Which operators carry a lower bound: 8 electrons in 6 orbitals of 2-azetidinone with its C2–N bond stretched to 1.80 Å

2-azetidinone (C₃H₅NO, SMILES O=C1CCN1, with its heavy atoms numbered from the left), with its C2–N bond stretched from 1.35 to 1.80 Å. Bond lengths in Å: O–C2 1.17. We keep 8 electrons in 6 localized RHF/6-31G orbitals, and freeze the other 30. Filled in the mean field: 1 = σ(C2–N), 2 = π(O–C2), 3 = p(O), 4 = sp(N). Empty: 5 = π*(O–C2), 6 = σ*(C2–N).

Let a_p and b_p remove an up and a down electron from orbital p, and E_pq = a_p†a_q + b_p†b_q. Then H = Σ h_pq E_pq + ½ Σ (pq|rs) (E_pq E_rs − δ_qr E_ps) is defined by these rounded integrals, with h_pq = h_qp and (pq|rs) = (qp|rs) = (rs|pq). Any others are set to zero. That can drop small repulsion integrals, apart from their mean field, which we add to h. With that and the rounding, this H is only a model of the active space. Energies are in millihartree.
h11 = −3299, h22 = −3340, h33 = −3375, h44 = −2981, h55 = −2864, h66 = −2897, h12 = 1, h13 = 106, h14 = −151, h16 = −12, h24 = −7, h25 = −182, h34 = −6, h36 = −51, h45 = 10, h46 = 102, h56 = 6
(11|11) = 604, (11|22) = 307, (11|33) = 287, (11|44) = 481, (11|55) = 379, (11|66) = 543, (22|22) = 598, (22|33) = 584, (22|44) = 207, (22|55) = 525, (22|66) = 386, (33|33) = 712, (33|44) = 203, (33|55) = 484, (33|66) = 378, (44|44) = 732, (44|55) = 251, (44|66) = 427, (55|55) = 558, (55|66) = 451, (66|66) = 560
(13|13) = 12, (14|14) = 36, (15|15) = 16, (16|16) = 159, (23|23) = 27, (25|25) = 156, (26|26) = 10, (35|35) = 13, (36|36) = 64, (45|45) = 14, (46|46) = 27, (56|56) = 24
(11|14) = 29, (11|16) = −43, (11|24) = 9, (11|25) = −70, (11|36) = −70, (11|45) = 15, (11|46) = −29, (22|13) = −23, (22|16) = 87, (22|24) = −10, (22|25) = 103, (22|36) = 71, (22|45) = −34, (22|46) = −14, (33|13) = −16, (33|16) = 72, (33|24) = −14, (33|25) = 146, (33|36) = 123, (33|45) = −29, (33|46) = −12, (44|13) = 31, (44|14) = 24, (44|16) = −146, (44|25) = −34, (44|36) = −56, (44|45) = 70, (44|56) = −8, (55|13) = −30, (55|16) = 108, (55|25) = −11, (55|36) = 15, (55|45) = −32, (55|46) = −19, (66|13) = −12, (66|14) = 17, (66|16) = 19, (66|25) = −55, (66|36) = −47, (66|46) = −23
(12|15) = −9, (12|56) = −10, (13|16) = −40, (13|25) = 12, (13|45) = 8, (14|16) = −10, (14|46) = −27, (14|56) = −9, (15|26) = −10, (15|56) = 17, (16|25) = −26, (16|45) = −34, (23|35) = 15, (23|56) = 11, (24|25) = −16, (24|36) = −8, (25|36) = 77, (26|35) = 9, (26|56) = −10, (36|45) = −9

E₀ is the lowest energy of this finite-basis H for 8 electrons with total spin 0. ⟨H⟩ is linear in the moments γ_pq = ⟨E_pq⟩ and Γ(pq|rs) = ⟨E_pq E_rs⟩ − δ_qr γ_ps, the spin-free one- and two-electron reduced density matrices (RDMs). As H is real, we can take the state to be real, with γ_pq = γ_qp and Γ(pq|rs) = Γ(rs|pq) = Γ(qp|sr). Minimizing ⟨H⟩ over all values of the moments that meet a chosen set of necessary conditions is a semidefinite program, and gives a lower bound (the variational 2-RDM method, or bootstrap).

Our operators are the excitations E_pq, the triplet excitations M_pq = √6 b_p†a_q, the singlet pairs S_pq = b_q a_p + b_p a_q, the triplet pairs T_pq = √6 a_q a_p, the hole pairs S† and T†, and c_p = √2 a_p and c†. The square roots only clear fractions. Averaging a state over all directions of its spin leaves γ and Γ unchanged, so we always do so, for trial states too. Then γ and Γ determine the averages of our operators' products. Normal ordering gives
⟨E_pq†E_rs⟩ = δ_pr γ_qs + Γ(qp|rs)
⟨M_pq†M_rs⟩ = 3δ_pr γ_qs − Γ(qp|rs) − 2Γ(qs|rp)
⟨S_pq†S_rs⟩ = Γ(pr|qs) + Γ(ps|qr)
⟨T_pq†T_rs⟩ = Γ(pr|qs) − Γ(ps|qr)
For holes, add 2δ_pq w_rs + 2δ_rs w_pq − δ_ps w_rq − δ_rq w_ps to each Γ(pq|rs), where w = δ − γ.

The N-representability conditions that we impose are:
- Sum rules, two for the number of electrons and one for the total spin: Σ γ_pp = 8, Σ_r Γ(pq|rr) = 7γ_pq and Σ_r Γ(pr|rq) = −2γ_pq.
- Box bounds: 0 ≤ γ_pp ≤ 2, 0 ≤ Γ(pp|qq) ≤ 4, and any other γ is within ±1 and Γ within ±2.
- ⟨A†A⟩ ≥ 0 for each single operator A above.
- The square O†O has ⟨O†O⟩ ≥ 0 for every real combination O of the operators in a chosen basis, so that their moment matrix ⟨A†B⟩ is positive semidefinite. It has a block for each type of operator, and the constant 1 counts as type E. Complete blocks give the P (S, T), Q (S†, T†) and G (E, M) conditions.

This H is small enough to diagonalize, so we do that first. To make a trial state, we take the main kets of the exact lowest state, and optimize and round their amplitudes. This trial state, which we don't normalize, gives an upper bound. In its kets, pq creates the singlet pair a_p†b_q† + a_q†b_p†, and pp creates a_p†b_p†.
ψ = 500|11 22 33 44⟩ − 76|11 33 44 55⟩ − 69|22 33 44 66⟩ − 24|11 25 36 44⟩ − 20|11 22 44 66⟩ + 14|16 22 33 45⟩ − 12|11 22 36 44⟩ − 12|11 25 33 44⟩ + 12|33 44 55 66⟩ − 11|11 36 44 55⟩ − 10|11 22 33 45⟩ − 10|11 22 33 66⟩ + 10|13 22 44 66⟩ + 8|11 22 36 45⟩ − 8|12 33 44 56⟩ − 7|14 22 33 66⟩ − 6|11 25 44 66⟩ + 6|16 22 33 44⟩ − 5|11 22 44 55⟩ − 5|22 33 44 55⟩ − 5|22 33 45 66⟩ − 4|11 22 33 46⟩ − 4|11 22 33 55⟩ + 4|11 23 44 56⟩ + 4|25 33 44 66⟩ − 3|11 24 36 55⟩ + 3|13 22 45 66⟩ + 3|13 25 44 66⟩
Its energy is U ≈ −15288.393, and its correlation energy, counted from its first ket, is 70. The orbitals hold 1.96, 1.94, 1.98, 1.99, 0.06 and 0.06 electrons, each rounded separately. By the gap we mean U minus the lower bound, and by a gain or loss a rise or fall of the lower bound. We also use E₀ to judge our progress and decide when to stop.

We start with all 157 operators in the basis. The bound is then −15291.73, and the gap is 3.34. Adding the T1 and T2 conditions as well, ⟨O†O + OO†⟩ ≥ 0 for every cubic O, would leave 0.582. The question is which of our operators the bound needs, if we let the gap grow to a limit of about 10. Choices are made before rounding, and ties or very near ties are broken arbitrarily. Gains, losses and computed bounds follow from the rounded gaps, so a very small gain or loss shows as zero. Moments, matrix entries, weights and other diagnostics are each rounded from unrounded values, so they can disagree in the last digits, or show as zero when small. Numbers are computed in floating point unless they are called proved. Proved bounds are rounded outwards, and the windows between them come from the printed numbers, as do percentages. By the minimizer we mean the optimal moments, taken near their analytic centre if they aren't unique.

Leaving aside the smallest blocks:
block | operators | gap without it | gap with no other block
E | 37 | 83.7 | 68.0
M | 36 | 4.73 | 2241
S | 21 | 3.87 | 5943
S† | 21 | 12.42 | 4535
T | 15 | 3.34 | 10751
T† | 15 | 8.09 | 10542

The dual solution is a certificate: it writes ⟨H⟩ as the bound plus nonnegative terms, such as weighted squares. A term's slack is its value in ψ, so the slacks add up to the gap and show where the bound, or ψ, falls short. In a tight certificate, an operator's square can therefore have a large weight only if the operator nearly annihilates ψ. A certificate's split into squares isn't unique, so squares that we quote in different places can come from different splits.

These are some of the certificate's main squares:
weight | operator | slack
297 | E16 + 0.48 E55 + 0.44 E22 − 2.08 + … | 0.35
228 | E25 + 0.58 E36 + 0.46 E33 − 1.4 + … | 0.51
151 | T23† − 0.15 T35† + 0.1 T12† + 0.08 T26† + … | 0.02
84 | T35† + 0.46 T26† − 0.23 T15† − 0.1 T46† + … | 0.19
78 | S11† − 0.33 S16† − 0.18 S36† + 0.18 S45† + … | 0.06
40 | E45 − 0.89 E36 − 0.5 E22 + 0.96 + … | 0.10
35 | S22† + 0.41 S25† + 0.15 S55† − 0.09 S13† + … | 0.03
30 | M25 + 0.77 M36 − 0.38 M33 − 0.31 M22 + … | 0.17
13 | S66 + 0.59 S55 − 0.23 S25 + 0.15 S16 + … | 0.13
The sum E22 + E55 counts the electrons in π(O–C2) and π*(O–C2) together, and that number fluctuates much less than its parts: its variance is 0.0061 in ψ, against 0.11 for E55 alone.
Since E25 puts an electron into the nearly full π(O–C2), it nearly annihilates ψ, and its square averages to only 0.070 there.
Since T23† puts an electron into the nearly full p(O), it nearly annihilates ψ, and its square averages to only 0.017 there.

We first remove the whole of blocks T, c and c†, which leaves a gap of 3.34. We then try removing each operator in turn, and drop E44, M11, M12, M13, M14, M21, M32, M34, M35, M41, M43, M45, M54, M62, M65, S12, S15, S23, S24, S26, S34, S35, S36, S45, S46 and S56, which add little. That leaves a gap of 3.39. From here we remove one operator at a time. Removing an operator is like adding an infinite ε to its diagonal entry in the moment matrix. As ε grows, the bound falls at the rate Z, the operator's diagonal entry in the certificate's Gram matrix. But Z shrinks as other operators take over, at first over the range r = −Z/(dZ/dε). So Zr is a rough guide to the loss. It is usually too low, and far too low if the others can't take over fully. One extra solve gives Z and r for every operator, from the interior-point solver's Hessian on the central path at a barrier weight of gap/200. The first time, we try every removal by solving again. After that we try the four with the least Zr, five at random, and those that lost least when last tried. We take the one that loses least, and the tables show it with a random sample of the others that we tried.

Next we remove these, with the gap after each: M15 → 3.40; M31 → 3.41; M24 → 3.42; E34 → 3.44; M42 → 3.46; M44 → 3.47.

With 98 operators left, the gap is 3.47. We try 11 removals, and show 9.
operator | Z | r | Zr | loss
E42 | 5.9 | 0.0048 | 0.028 | 0.03
M26 | 2.3 | 0.013 | 0.030 | 0.02
M46 | 17 | 0.0055 | 0.094 | 0.06
M66 | 1.0 | 0.023 | 0.023 | 0.03
S13 | 0.022 | 1.3 | 0.029 | 0.03
S14 | 0.024 | 1.2 | 0.029 | 0.03
S33 | 0.054 | 1.9 | 0.10 | 0.18
S16† | 29 | 0.012 | 0.35 | 0.75
T24† | 13 | 0.0039 | 0.051 | 0.02
We remove T24†, which puts a triplet pair into π(O–C2) and sp(N). That makes the constant matter more: its loss rises from 0.83 to 1.65.
The new minimizer has γ66 = 0.067 (0.062 in ψ). For A = T24† and B = T36†,
⟨A†A⟩ = 6 − 3γ22 − 3γ44 + Γ(22|44) − Γ(24|42) = 0.001
⟨A†B⟩ = Γ(23|46) − Γ(26|43) = −0.0042, ⟨B†B⟩ = 6 − 3γ33 − 3γ66 + Γ(33|66) − Γ(36|63) = 0.001
So O = A + B has ⟨O†O⟩ = −0.0064, against 0.00092 in ψ.

Next we remove these, with the gap after each: M26 → 3.51; S25 → 3.53; M23 → 3.55.

With 94 operators left, the gap is 3.55. We try 11 removals, and show 7.
operator | Z | r | Zr | loss
E43 | 4.3 | 0.0074 | 0.032 | 0.03
E46 | 55 | 0.0037 | 0.20 | 0.41
M51 | 0.015 | 1.9 | 0.029 | 0.02
M55 | 1.7 | 0.027 | 0.046 | 0.04
M56 | 0.27 | 0.089 | 0.024 | 0.02
S14 | 0.027 | 1.2 | 0.032 | 0.03
S11† | 82 | 0.059 | 4.8 | 3.41
We remove M56, which moves an electron from σ*(C2–N) to π*(O–C2) and flips its spin.

Next we remove these, with the gap after each: M53 → 3.57; M51 → 3.57; M46 → 3.57; M64 → 3.59; S16 → 3.61; E43 → 3.64.

With 87 operators left, the gap is 3.64. We try 9 removals, and show 7.
operator | Z | r | Zr | loss
E24 | 0.67 | 0.051 | 0.034 | 0.04
E42 | 6.7 | 0.0065 | 0.044 | 0.04
M55 | 1.5 | 0.031 | 0.047 | 0.04
M66 | 1.1 | 0.024 | 0.026 | 0.03
S14 | 0.034 | 1.2 | 0.041 | 0.04
S44† | 174 | 0.043 | 7.5 | 3.60
T25† | 74 | 0.0015 | 0.11 | 0.39
We remove M66, which flips the spin in σ*(C2–N).

With 86 operators left, the gap is 3.67. We try 10 removals, and show 7.
operator | Z | r | Zr | loss
E14 | 1.8 | 0.023 | 0.041 | 0.06
E25 | 223 | 0.25 | 56 | 31.2
E42 | 6.0 | 0.0063 | 0.038 | 0.03
E46 | 56 | 0.0045 | 0.25 | 0.54
S13 | 0.023 | 1.3 | 0.030 | 0.03
S44 | 0.020 | 2.3 | 0.046 | 0.06
S16† | 32 | 0.015 | 0.48 | 1.38
We remove E42, which moves an electron from π(O–C2) to sp(N).

With 85 operators left, the gap is 3.70. We try 11 removals, and show 8.
operator | Z | r | Zr | loss
E13 | 1.3 | 0.036 | 0.047 | 0.05
M25 | 23 | 0.041 | 0.94 | 1.14
M55 | 1.6 | 0.039 | 0.062 | 0.09
S13 | 0.023 | 1.3 | 0.030 | 0.04
S14 | 0.034 | 1.2 | 0.041 | 0.05
S22† | 47 | 0.036 | 1.7 | 5.53
T34† | 31 | 0.010 | 0.31 | 0.50
T45† | 17 | 0.0092 | 0.16 | 0.21
We remove S13, which takes a singlet pair from σ(C2–N) and p(O).

Next we remove these, with the gap after each: S14 → 3.78; S44 → 3.83; E14 → 3.89; E24 → 3.94.

With 80 operators left, the gap is 3.94. We try 10 removals, and show 6.
operator | Z | r | Zr | loss
E13 | 1.5 | 0.036 | 0.054 | 0.07
E36 | 108 | 0.069 | 7.5 | 21.19
E41 | 29 | 0.0064 | 0.19 | 0.30
M16 | 8.1 | 0.013 | 0.11 | 0.54
M33 | 2.3 | 0.037 | 0.085 | 0.12
T36† | 40 | 0.0049 | 0.20 | 0.38
We remove E13, which moves an electron from p(O) to σ(C2–N).

Next we remove these, with the gap after each: M55 → 4.10; E53 → 4.19; M33 → 4.32.

With 76 operators left, the gap is 4.32. We try 10 removals, and show 8.
operator | Z | r | Zr | loss
E12 | 3.5 | 0.023 | 0.081 | 0.19
E26 | 28 | 0.024 | 0.67 | 2.02
E31 | 3.4 | 0.021 | 0.071 | 0.12
E32 | 7.2 | 0.012 | 0.086 | 0.25
E35 | 7.1 | 0.011 | 0.078 | 0.39
M36 | 16 | 0.025 | 0.40 | 0.55
S26† | 4.3 | 0.028 | 0.12 | 0.50
T16† | 68 | 0.018 | 1.2 | 0.94
We remove E31, which moves an electron from σ(C2–N) to p(O).

Next we remove these, with the gap after each: E23 → 4.61; E32 → 4.77; E62 → 4.97.

With 72 operators left, the gap is 4.97. We try 10 removals, and show 9.
operator | Z | r | Zr | loss
E11 | 17 | 0.0078 | 0.13 | 0.44
E12 | 2.5 | 0.026 | 0.065 | 0.13
E21 | 5.4 | 0.040 | 0.22 | 0.37
E35 | 12 | 0.011 | 0.13 | 0.34
E51 | 0.23 | 1.0 | 0.23 | 0.39
M25 | 14 | 0.050 | 0.70 | 0.98
S33 | 0.062 | 2.1 | 0.13 | 0.20
S16† | 40 | 0.021 | 0.84 | 13.25
T25† | 63 | 0.0015 | 0.095 | 0.39
We remove E12, which moves an electron from π(O–C2) to σ(C2–N). That makes E11 matter more: its loss rises from 0.44 to 0.78.
The new minimizer has Γ(12|64) = −0.085 (0.00 in ψ; coefficient 0 in ⟨H⟩), γ22 = 1.93, γ66 = 0.07, Γ(12|21) = −1.89 and Γ(46|64) = −0.06. For O = E46 + 0.8 E12,
⟨O†O⟩ = [γ66 + Γ(46|64)] + 0.64[γ22 + Γ(12|21)] + 1.6Γ(12|64) = 0.010 + 0.026 − 0.136 = −0.100, against 0.031 in ψ.

With 71 operators left, the gap is 5.10. We try 12 removals, and show 7.
operator | Z | r | Zr | loss
E11 | 17 | 0.0080 | 0.14 | 0.78
M16 | 7.6 | 0.022 | 0.17 | 0.66
M22 | 4.0 | 0.042 | 0.17 | 0.21
M63 | 0.060 | 2.3 | 0.14 | 0.17
S24† | 55 | 0.019 | 1.0 | 41.5
T12† | 3.8 | 0.059 | 0.22 | 48.2
T25† | 62 | 0.0015 | 0.093 | 0.38
We remove M63, which moves an electron from p(O) to σ*(C2–N) and flips its spin.
The new minimizer has Γ(26|35) = 0.041 (0.074 in ψ; coefficient 18 in ⟨H⟩, counting every term with this moment) and Γ(36|36) = −0.11 (−0.07 in ψ; coefficient 64 in ⟨H⟩). For A = M36, B = M25, C = M52 and D = M63,
⟨A†A⟩ = 3γ66 − 2Γ(33|66) − Γ(36|63) = 0.0249
⟨A†B⟩ = −2Γ(23|65) − Γ(25|63) = 0.0076, ⟨B†B⟩ = 3γ55 − 2Γ(22|55) − Γ(25|52) = 0.170
⟨A†C⟩ = −Γ(25|36) − 2Γ(26|35) = 0.108, ⟨B†C⟩ = −3Γ(25|25) = 0.934, ⟨C†C⟩ = 3γ22 − 2Γ(22|55) − Γ(25|52) = 5.74
⟨A†D⟩ = −3Γ(36|36) = 0.339, ⟨B†D⟩ = −Γ(25|36) − 2Γ(26|35) = 0.108, ⟨C†D⟩ = −2Γ(23|65) − Γ(25|63) = 0.01, ⟨D†D⟩ = 3γ33 − 2Γ(33|66) − Γ(36|63) = 5.74
So O = A + 0.7B − 0.13C − 0.07D has ⟨O†O⟩ = −0.012, against 0.014 in ψ.

Next we remove these, with the gap after each: M22 → 5.45; M36 → 5.59; S33 → 5.72; E35 → 6.04; E21 → 6.33; M25 → 6.53.

With 64 operators left, the gap is 6.53. We try 12 removals, and show 8.
operator | Z | r | Zr | loss
E36 | 96 | 0.16 | 15 | 30.1
E55 | 91 | 0.014 | 1.3 | 3.06
E66 | 29 | 0.010 | 0.29 | 0.64
M16 | 14 | 0.021 | 0.29 | 0.27
M52 | 0.043 | 2.6 | 0.11 | 0.25
S66 | 4.5 | 0.032 | 0.14 | 0.59
T13† | 5.0 | 0.029 | 0.15 | 0.62
T25† | 54 | 0.0017 | 0.092 | 8.03
We remove M52, which moves an electron from π(O–C2) to π*(O–C2) and flips its spin.
The new minimizer has Γ(15|26) = 0.15 (0.03 in ψ; coefficient −20 in ⟨H⟩) and Γ(16|16) = −0.288 (−0.265 in ψ; coefficient 159 in ⟨H⟩). For A = M16, B = M61 and C = M52,
⟨A†A⟩ = 3γ66 − 2Γ(11|66) − Γ(16|61) = 0.129
⟨A†B⟩ = −3Γ(16|16) = 0.863, ⟨B†B⟩ = 3γ11 − 2Γ(11|66) − Γ(16|61) = 5.78
⟨A†C⟩ = −2Γ(15|26) − Γ(16|25) = −0.32, ⟨B†C⟩ = −2Γ(12|56) − Γ(16|52) = −0.03, ⟨C†C⟩ = 3γ22 − 2Γ(22|55) − Γ(25|52) = 5.72
So O = A − 0.15B + 0.05C has ⟨O†O⟩ = −0.017, against 0.015 in ψ.

Next we remove these, with the gap after each: M16 → 6.80; M61 → 6.80; E41 → 7.10.

With 60 operators left, the gap is 7.10. We try 11 removals, and show 8.
operator | Z | r | Zr | loss
E11 | 16 | 0.010 | 0.16 | 1.33
E52 | 12 | 2.1 | 25 | 35.6
E64 | 0.24 | 1.3 | 0.31 | 0.48
S22 | 0.22 | 1.0 | 0.22 | 0.36
S66 | 9.0 | 0.038 | 0.34 | 0.78
S15† | 19 | 0.048 | 0.91 | 83.3
T13† | 5.0 | 0.028 | 0.14 | 0.43
T25† | 53 | 0.0018 | 0.10 | 8.10
We remove S22, which takes a singlet pair from π(O–C2).
The new minimizer has Γ(25|25) = −0.335 (−0.29 in ψ; coefficient 156 in ⟨H⟩), Γ(22|22) = 1.93 and Γ(55|55) = 0.044. For O = S55 + 0.2 S22,
⟨O†O⟩ = 2Γ(55|55) + 0.08Γ(22|22) + 0.8Γ(25|25) = 0.088 + 0.154 − 0.268 = −0.026, against 0.017 in ψ.

With 59 operators left, the gap is 7.46. We try 11 removals, and show 5.
operator | Z | r | Zr | loss
E64 | 0.25 | 1.3 | 0.33 | 0.47
S55 | 1.2 | 0.17 | 0.20 | 0.41
T13† | 5.4 | 0.024 | 0.13 | 0.41
T25† | 50 | 0.0020 | 0.10 | 8.11
T45† | 35 | 0.011 | 0.39 | 0.43
We remove S55, which takes a singlet pair from π*(O–C2).
The new minimizer has Γ(56|56) = −0.051 (0.00 in ψ; coefficient 24 in ⟨H⟩), Γ(11|11) = 1.95, Γ(15|15) = −0.06, Γ(16|16) = −0.29, Γ(55|55) = 0.04 and Γ(66|66) = 0.043. For O = S66 + 0.7 S55 + 0.2 S11,
⟨O†O⟩ = 2Γ(66|66) + 0.98Γ(55|55) + 0.08Γ(11|11) + 2.8Γ(56|56) + 0.8Γ(16|16) + 0.56Γ(15|15) = 0.086 + 0.039 + 0.156 − 0.143 − 0.232 − 0.034 = −0.128, against 0.078 in ψ.

With 58 operators left, the gap is 7.87. We try 10 removals, and show 7.
operator | Z | r | Zr | loss
E11 | 24 | 0.011 | 0.26 | 1.50
E33 | 112 | 0.014 | 1.6 | 3.63
E66 | 35 | 0.013 | 0.46 | 1.32
S11 | 0.27 | 0.85 | 0.23 | 0.11
T13† | 4.8 | 0.018 | 0.086 | 0.29
T25† | 48 | 0.0022 | 0.11 | 8.13
T45† | 32 | 0.011 | 0.35 | 0.42
We remove S11, which takes a singlet pair from σ(C2–N).
The new minimizer has Γ(66|66) = 0.035 (0.044 in ψ), Γ(16|16) = −0.291 (−0.265 in ψ; coefficient 159 in ⟨H⟩) and Γ(11|11) = 1.95. For O = S66 + 0.15 S11,
⟨O†O⟩ = 2Γ(66|66) + 0.045Γ(11|11) + 0.6Γ(16|16) = 0.0700 + 0.0878 − 0.1746 = −0.0168, against 0.017 in ψ.

Next we remove these, with the gap after each: S66 → 7.98; T13† → 8.26.

With 55 operators left, the gap is 8.26. We try 14 removals, and show 7.
operator | Z | r | Zr | loss
E11 | 29 | 0.010 | 0.29 | 1.41
E64 | 0.26 | 1.2 | 0.31 | 0.48
S36† | 22 | 0.12 | 2.6 | 241.5
S45† | 8.3 | 0.025 | 0.21 | 64.9
S46† | 54 | 0.019 | 1.0 | 74.0
T15† | 18 | 0.14 | 2.5 | 81.8
T45† | 34 | 0.011 | 0.37 | 0.45
We remove T45†, which puts a triplet pair into sp(N) and π*(O–C2).
The new minimizer has γ55 = 0.080 (0.065 in ψ) and γ14 = 0.012 (0.004 in ψ; coefficient −302 in ⟨H⟩). For A = T45† and B = T15†,
⟨A†A⟩ = 6 − 3γ44 − 3γ55 + Γ(44|55) − Γ(45|54) = 0
⟨A†B⟩ = −3γ14 + Γ(14|55) − Γ(15|54) = −0.038, ⟨B†B⟩ = 6 − 3γ11 − 3γ55 + Γ(11|55) − Γ(15|51) = 0.09
So O = A + 0.4B has ⟨O†O⟩ = −0.016, against 0.012 in ψ.

Next we remove E64, which leaves a gap of 9.26.

Every removal that we try now would take the gap past our limit, so we stop. A check of all the removals shows that the cheapest, of E51, would raise it to 10.26. We end with these 53 operators, for which the bound is −15297.65 and the gap is 9.26:
Complete blocks: S†
Block E: all but E12, E13, E14, E21, E23, E24, E31, E32, E34, E35, E41, E42, E43, E44, E53, E62 and E64
Block T†: all but T13†, T24† and T45†

Losses don't add. Two operators that can stand in for each other lose more together than the sum, and two that need each other lose less. We try a random 40 of the 908 pairs that share an orbital or a block. These are the three that lose most relative to the sum, the two that lose least, and one more at random:
A | B | without A | without B | without both
1 | E66 | 3.65 | 3.33 | 25.5
E56 | E65 | 32.7 | 33.3 | 34.1
S14† | T46† | 105.4 | 34.5 | 344
S15† | S34† | 84.4 | 66.8 | 358
S22† | T12† | 153.4 | 48.4 | 201.7
S23† | S46† | 100.9 | 74.4 | 154.4

The sum-of-squares certificate for the conditions that we chose, rounded to rational numbers and verified in exact arithmetic, proves E₀ ≥ −15297.66. These are some of its main squares:
weight | operator | slack
261 | E16 + 0.54 E55 + 0.5 E22 − 2.41 + … | 0.6
214 | E25 + 0.61 E36 + 0.52 E33 − 1.55 + … | 0.6
204 | S23† + 0.2 S35† + 0.08 S26† + 0.07 S56† + … | 0.05
108 | S11† − 0.29 S16† − 0.19 S36† + 0.16 S66† + … | 0.3
72 | T35† + 0.54 T26† − 0.24 T15† + 0.12 T12† + … | 0.3
27 | E66 + 0.68 E11 − 0.51 E55 − 1.77 + … | 0.5
To see why S23† and S56† go together, note that S23†|11 25 36 44⟩ = S56†|11 22 33 44⟩ and S23†|11 23 44 56⟩ = −2 S56†|11 22 33 44⟩. In ψ, |11 25 36 44⟩, |11 23 44 56⟩ and |11 22 33 44⟩ have amplitudes −24, 4 and 500, so they cancel in S23† + 0.064 S56†. Its square averages to 0.0015 in ψ, against 0.0090 for S23† alone.

With the trial state, we have proved −15297.66 ≤ E₀ ≤ −15288.39, a window of 9.27, or 13% of ψ's correlation energy. Our earlier diagonalization gave E₀ ≈ −15288.91, so the lower bound is off by 8.75 and the upper by 0.52.